A quantum dot of six unit cubes in two layers

Layer 1:
· A B
C D ·

Layer 2:
· E ·
F · ·

Layers are stacked along z, with x to the right and y up the page. Bound the lowest eigenvalue λ of the continuum −∇² in the union of A to F, with ψ = 0 on its surface. Is the seven-point finite-difference eigenvalue a bound here?

Bounds are rounded outwards (lower ones down, upper ones up). Gaps come from the printed bounds.

Enlarging the dot lowers λ, so the enclosing 3×2×2 box gives λ ≥ π²(1/9 + 1/4 + 1/4) ≥ 6.031. The ball of the same volume 6, with a radius just under 1.1273, lies lower too (Faber–Krahn), so λ ≥ π²/1.1273² ≥ 7.766. Along a wall-to-wall chord of length ℓ, the kinetic energy is at least π²/ℓ² per unit probability. Summed over the axis-parallel chords through a point, 1/ℓ² is 1/4 + 1/4 + 1/4 = 3/4 in A; 1/4 + 1/4 + 1 = 3/2 in C and D; 1/4 + 1 + 1 = 9/4 in B, E and F. So λ ≥ 3π²/4 ≥ 7.402.

A plane section, which costs at least its own lowest level (certified separately), can replace two of the chords. Each cube then pays for its section and for the chord normal to it.

normal | sections and their lower bounds | a cheapest cube | λ ≥
x | ADE 9.58; CF 12.33; B 19.73 | A: 9.58 + π²/4 | 12.04
y | ABE, CDF 9.58 | A: 9.58 + π²/4 | 12.04
z | ABCD 8.58; E, F 19.73 | A: 8.58 + π²/4 | 11.04

The inscribed 2×1×1 box AB gives λ ≤ 9π²/4 ≤ 22.21. A better trial state mixes the normalized ground states of four boxes, each extended by zero: u₁ on AB (2×1×1, level 22.21), u₂ on AD (1×2×1, level 22.21), u₃ on AE (1×1×2, level 22.21) and u₄ on CD (2×1×1, level 22.21). Where they overlap, (∫uᵢuⱼ, ∫∇uᵢ·∇uⱼ) is (0.360, 5.34) for u₁u₂, u₁u₃, u₂u₃ and u₂u₄. These are rounded to the safe side, and ψ = 9u₁ + 10u₂ + 9u₃ + 5u₄ has ∫ψ² ≥ 510.92 and ∫|∇ψ|² ≤ 9695.75, so λ ≤ 18.98.

Hersch's method gives each shared face its own number p, and adds p∫ψ² over that face to the energy on one side and −p∫ψ² on the other, which changes nothing in total. Each cube then separates into intervals with these Robin coefficients at their ends (∞ at walls), and λ is at least the lowest cube's level. The table gives each interval's two coefficients and its ground state, with rounded constants and coordinates measured within the cube, and adds up the exact levels, each rounded down.

cube | x ends: ground state | y | z | level ≥
A | (∞, 2.3): sin(2.35x) | (0.8, ∞): sin(1.96(1−y)) | (∞, 2.3): sin(2.35z) | 5.50 + 3.83 + 5.50 = 14.83
B | (−2.3, ∞): sinh(2.25(1−x)) | (∞, ∞): sin(πy) | (∞, ∞): sin(πz) | −5.06 + 9.86 + 9.86 = 14.66
C | (∞, −1.2): sinh(0.790x) | (∞, ∞): sin(πy) | (∞, 2.3): sin(2.35z) | −0.63 + 9.86 + 5.50 = 14.73
D | (1.2, ∞): sin(2.09(1−x)) | (∞, −0.8): sin(0.759y) | (∞, ∞): sin(πz) | 4.37 + 0.57 + 9.86 = 14.80
E | (∞, ∞): sin(πx) | (∞, ∞): sin(πy) | (−2.3, ∞): sinh(2.25(1−z)) | 9.86 + 9.86 − 5.06 = 14.66
F | (∞, ∞): sin(πx) | (∞, ∞): sin(πy) | (−2.3, ∞): sinh(2.25(1−z)) | 9.86 + 9.86 − 5.06 = 14.66

Hence λ ≥ 14.66, set by B, E and F, which beats the planes' 12.04. Subdividing tightens this. Each row below uses the optimal p on its grid for the lower bound, and Rayleigh–Ritz with piecewise triquadratic functions for the upper one. Graded parts grow as 1:3:5 from both ends.

parts per side | numbers p | functions | lower | upper | gap/upper | time
1 | 5 | 11 | 14.80 | 17.21 | 14% | 9 ms
2 equal | 92 | 207 | 15.49 | 16.88 | 8.2% | 30 ms
4 equal | 944 | 2303 | 16.06 | 16.71 | 3.9% | 0.2 s
4 graded | 944 | 2303 | 16.22 | 16.68 | 2.8% | 0.1 s
6 graded | 3420 | 8591 | 16.41 | 16.65 | 1.4% | 0.9 s

On a box, the seven-point Laplacian always underestimates λ. On this region it gives, in floating point:

spacing | inner points | eigenvalue | verdict
1/2 | 11 | 15.79 | too low
1/3 | 68 | 16.60 | inside the enclosure
1/4 | 207 | 16.78 | too high
1/6 | 875 | 16.82 | too high
1/8 | 2303 | 16.80 | too high
1/12 | 8591 | 16.75 | too high

It errs on both sides, so it is no bound of either kind.